Ground-state bootstrap of a triangle of double wells

On the whole of ℝ³, with ħ = 1, H = p_x² + 0.5p_y² + 0.5p_z² + V and
  V = −2(x² + y² + z²) + (x⁴ + y⁴ + z⁴) + 0.25[(x − y)⁴ + (x − z)⁴ + (y − z)⁴].
Bound the ground energy E₀ on both sides.

Bounds, including derived ones, are rounded outwards (lower ones down, upper ones up). Widths, growth factors and percentages come from the printed numbers, and keep two significant digits.

Expanded, V = 1.5x⁴ − x³y − x³z + 1.5x²y² + 1.5x²z² − xy³ − xz³ + 1.5y⁴ − y³z + 1.5y²z² − yz³ + 1.5z⁴ − 2x² − 2y² − 2z². The ground state is invariant under (x, y, z) → (−x, −y, −z) and (y, z) → (z, y). The partial derivatives of V are
  V_x = 6x³ − 3x²y − 3x²z + 3xy² + 3xz² − y³ − z³ − 4x
  V_y = −x³ + 3x²y − 3xy² + 6y³ − 3y²z + 3yz² − z³ − 4y
  V_z = −x³ + 3x²z − 3xz² − y³ + 3y²z − 3yz² + 6z³ − 4z
Stationarity, ⟨[H, O]⟩ = 0, gives
  O = xp_x: ⟨p_x²⟩ = 3⟨x⁴⟩ − 1.5⟨x³y⟩ − 1.5⟨x³z⟩ + 1.5⟨x²y²⟩ + 1.5⟨x²z²⟩ − 0.5⟨xy³⟩ − 0.5⟨xz³⟩ − 2⟨x²⟩
  O = yp_y: ⟨p_y²⟩ = −⟨x³y⟩ + 3⟨x²y²⟩ − 3⟨xy³⟩ + 6⟨y⁴⟩ − 3⟨y³z⟩ + 3⟨y²z²⟩ − ⟨yz³⟩ − 4⟨y²⟩
  O = 0.5xp_y − yp_x: −0.5⟨x⁴⟩ − 4.5⟨x³y⟩ + 1.5⟨x²y²⟩ + 3⟨x²yz⟩ − 1.5⟨xy²z⟩ − 1.5⟨xyz²⟩ − 0.5⟨xz³⟩ + ⟨y⁴⟩ + ⟨yz³⟩ + 2⟨xy⟩ = 0
  O = 0.5xp_z − zp_x: −0.5⟨x⁴⟩ − 4.5⟨x³z⟩ + 3⟨x²yz⟩ + 1.5⟨x²z²⟩ − 0.5⟨xy³⟩ − 1.5⟨xy²z⟩ − 1.5⟨xyz²⟩ + ⟨y³z⟩ + ⟨z⁴⟩ + 2⟨xz⟩ = 0
So E₀ = ⟨ε⟩, with ε = 4.5x⁴ − 3x³y − 3x³z + 4.5x²y² + 4.5x²z² − 3xy³ − 3xz³ + 4.5y⁴ − 3y³z + 4.5y²z² − 3yz³ + 4.5z⁴ − 4x² − 4y² − 4z².

Every state has ⟨O†O⟩ ≥ 0, and the ground state also has ⟨O†[H, O]⟩ ≥ 0, as O cannot lower its energy. For O = ∂_x + W, with a polynomial W, these are ⟨P⟩ ≥ 0 and ⟨N⟩ ≥ 0, where
  P = 0.5xV_x + W² − W_x, N = ½V_xx − 2WV_x + W_x² + 0.5W_y² + 0.5W_z², and likewise in the other variables, with their own ⟨p²⟩ from above as the first term of P.

From below:
  O = ∂_x + 1.1x − 0.5y − 0.5z: P₁ = 3x⁴ − 1.5x³y − 1.5x³z + 1.5x²y² + 1.5x²z² − 0.5xy³ − 0.5xz³ − 0.79x² − 1.1xy − 1.1xz + 0.25y² + 0.5yz + 0.25z² − 1.1
  O = ∂_y − 0.5x + 1.4y − 0.6z: P₂ = −x³y + 3x²y² − 3xy³ + 6y⁴ − 3y³z + 3y²z² − yz³ + 0.25x² − 1.4xy + 0.6xz − 2.04y² − 1.68yz + 0.36z² − 1.4
  O = ∂_z − 0.5x − 0.6y + 1.4z: P₃ = −x³z + 3x²z² − 3xz³ − y³z + 3y²z² − 3yz³ + 6z⁴ + 0.25x² + 0.6xy − 1.4xz + 0.36y² − 1.68yz − 2.04z² − 1.4
  ε − P₁ − 0.5P₂ − 0.5P₃ = 1.5x⁴ − x³y − x³z + 1.5x²y² + 1.5x²z² − xy³ − xz³ + 1.5y⁴ − y³z + 1.5y²z² − yz³ + 1.5z⁴ − 3.46x² + 1.5xy + 1.5xz − 3.41y² + 1.18yz − 3.41z² + 2.5
This equals −1.04 + vᵀGv, where the positive pivots of G's Gaussian elimination show that it is a sum of squares:
  v = (z², yz, y², xz, xy, x², 1), G = [1.5, −0.5, 0.54, −0.5, −0.11, 0.54, −1.705; −0.5, 0.42, −0.5, 0.11, 0.11, −0.03, 0.59; 0.54, −0.5, 1.5, −0.11, −0.5, 0.54, −1.705; −0.5, 0.11, −0.11, 0.42, 0.03, −0.5, 0.75; −0.11, 0.11, −0.5, 0.03, 0.42, −0.5, 0.75; 0.54, −0.03, 0.54, −0.5, −0.5, 1.5, −1.73; −1.705, 0.59, −1.705, 0.75, 0.75, −1.73, 3.54], pivots ≈ 1.5, 0.25, 0.90, 0.24, 0.24, 0.25, 0.048
Hence E₀ ≥ −1.04.

From above:
  O = ∂_x + 2.3x − 0.2y − 0.2z: N₄ = −27.6x⁴ + 16.2x³y + 16.2x³z − 15x²y² − 2.4x²yz − 15x²z² + 5.8xy³ + 1.2xy²z + 1.2xyz² + 5.8xz³ − 0.4y⁴ − 0.4y³z − 0.4yz³ − 0.4z⁴ + 27.4x² − 4.6xy − 4.6xz + 1.5y² + 1.5z² + 3.33
  O = ∂_y − 0.2x + 2.7y − 0.1z: N₅ = −0.4x⁴ + 6.6x³y − 0.2x³z − 17.4x²y² + 0.6x²yz + 18.6xy³ − 1.8xy²z + 1.2xyz² − 0.4xz³ − 32.4y⁴ + 17.4y³z − 16.8y²z² + 6yz³ − 0.2z⁴ + 1.5x² − 4.6xy + 30.6y² − 3.8yz + 1.5z² + 1.69
  O = ∂_z − 0.2x − 0.1y + 2.7z: N₆ = −0.4x⁴ − 0.2x³y + 6.6x³z + 0.6x²yz − 17.4x²z² − 0.4xy³ + 1.2xy²z − 1.8xyz² + 18.6xz³ − 0.2y⁴ + 6y³z − 16.8y²z² + 17.4yz³ − 32.4z⁴ + 1.5x² − 4.6xz + 1.5y² − 3.8yz + 30.6z² + 1.69
  −ε − 0.19N₄ − 0.16N₅ − 0.16N₆ = 0.872x⁴ − 1.102x³y − 1.102x³z + 1.134x²y² + 0.264x²yz + 1.134x²z² − 1.014xy³ − 0.132xy²z − 0.132xyz² − 1.014xz³ + 0.792y⁴ − 0.668y³z + 0.876y²z² − 0.668yz³ + 0.792z⁴ − 1.686x² + 1.61xy + 1.61xz − 1.421y² + 1.216yz − 1.421z² − 1.1735
This equals −2.5 + vᵀGv:
  v = (z², yz, y², xz, xy, x², 1), G = [0.792, −0.334, 0.269, −0.507, −0.423, 0.287, −0.7105; −0.334, 0.338, −0.334, 0.357, 0.357, −0.398, 0.608; 0.269, −0.334, 0.792, −0.423, −0.507, 0.287, −0.7105; −0.507, 0.357, −0.423, 0.56, 0.53, −0.551, 0.805; −0.423, 0.357, −0.507, 0.53, 0.56, −0.551, 0.805; 0.287, −0.398, 0.287, −0.551, −0.551, 0.872, −0.843; −0.7105, 0.608, −0.7105, 0.805, 0.805, −0.843, 1.3265], pivots ≈ 0.79, 0.20, 0.45, 0.11, 0.031, 0.0030, 0.074
Hence E₀ ≤ 2.5.

Give weight 1 to x, y and z and weight 2 to each momentum. Both conditions, for all O up to a total weight, and stationarity, for products of two such O, form a semidefinite program in the moments. Its least and greatest ⟨H⟩ bound E₀, and its duals are checked exactly. The width between the bounds is relative to the zero-point energy, E₀ − min V ≈ 3.92.

constraints | free moments | lower | upper | width | seconds
⟨V⟩ with position moments only | 13 | −3.0001 | none | — | 0.02
weight 2, without ⟨O†[H, O]⟩ ≥ 0 | 12 | −0.66 | none | — | 0.02
weight 2 (13 operators) | 12 | −0.66 | 2.22 | 0.73 | 0.04
weight 3 (32 operators) | 32 | 0.874 | 1.34 | 0.12 | 0.1
weight 4 (71 operators) | 65 | 0.9225 | 1.000 | 0.020 | 0.8
weight 5 (140 operators) | 129 | 0.923784 | 0.92465 | 2.2×10⁻⁴ | 9
weight 6 (259 operators) | 225 | 0.92379745 | 0.9238032 | 1.5×10⁻⁶ | 86

Trial states give E₀ ≤ 1.25 (Hartree product) and E₀ ≤ 0.92379802 (24 oscillator states a variable). The bootstrap's upper bound passes the first at weight 4.

With constraints left out at weight 4, each bound's distance from the opposite end of the best interval, [0.92379745, 0.92379802], grows by the factor in brackets:

restriction | lower | upper
no product of two momenta | 0.9176 (×4.8) | 1.018 (×1.2)
no O above weight 2 mixes variables | 0.74 (×140) | 1.43 (×6.6)
⟨O†[H, O]⟩ ≥ 0 only to weight 3, stationarity kept | 0.874 (×38) | 1.34 (×5.5)
⟨O†O⟩ only to weight 3 | 0.883 (×31) | 1.13 (×2.7)
no O of weight 4 acts on x | 0.904 (×15) | 1.17 (×3.2)

The same constraints bound other means. The further columns are uncertified.

mean of | certified at weight 4 | a loose optimum at weight 2, without ⟨O†[H, O]⟩ ≥ 0 | Hartree product state
x² | [0.514, 0.555] | 0.89 | 0.54
y² | [0.462, 0.522] | 0.81 | 0.52
xy | [0.218, 0.277] | 0.55 | 0.24
yz | [0.224, 0.297] | 0.56 | 0.28
x⁴ | [0.650, 0.728] | 0.88 | 0.70
p_x² | [0.718, 0.758] | 0.56 | 0.80

The covariance of x and y is in [0.218, 0.277], so they are correlated. A Gaussian with variances 0.31, 0.23 and 0.23, centred at (−0.45, −0.52, −0.52), gives E₀ ≤ 1.387, above the best upper bound by 12% of the zero-point energy. The harmonic approximation min V + ½Σω, with min V ≈ −3 and ω ≈ 2.83, 2.83, 4.00, gives 1.83, which is provably too high.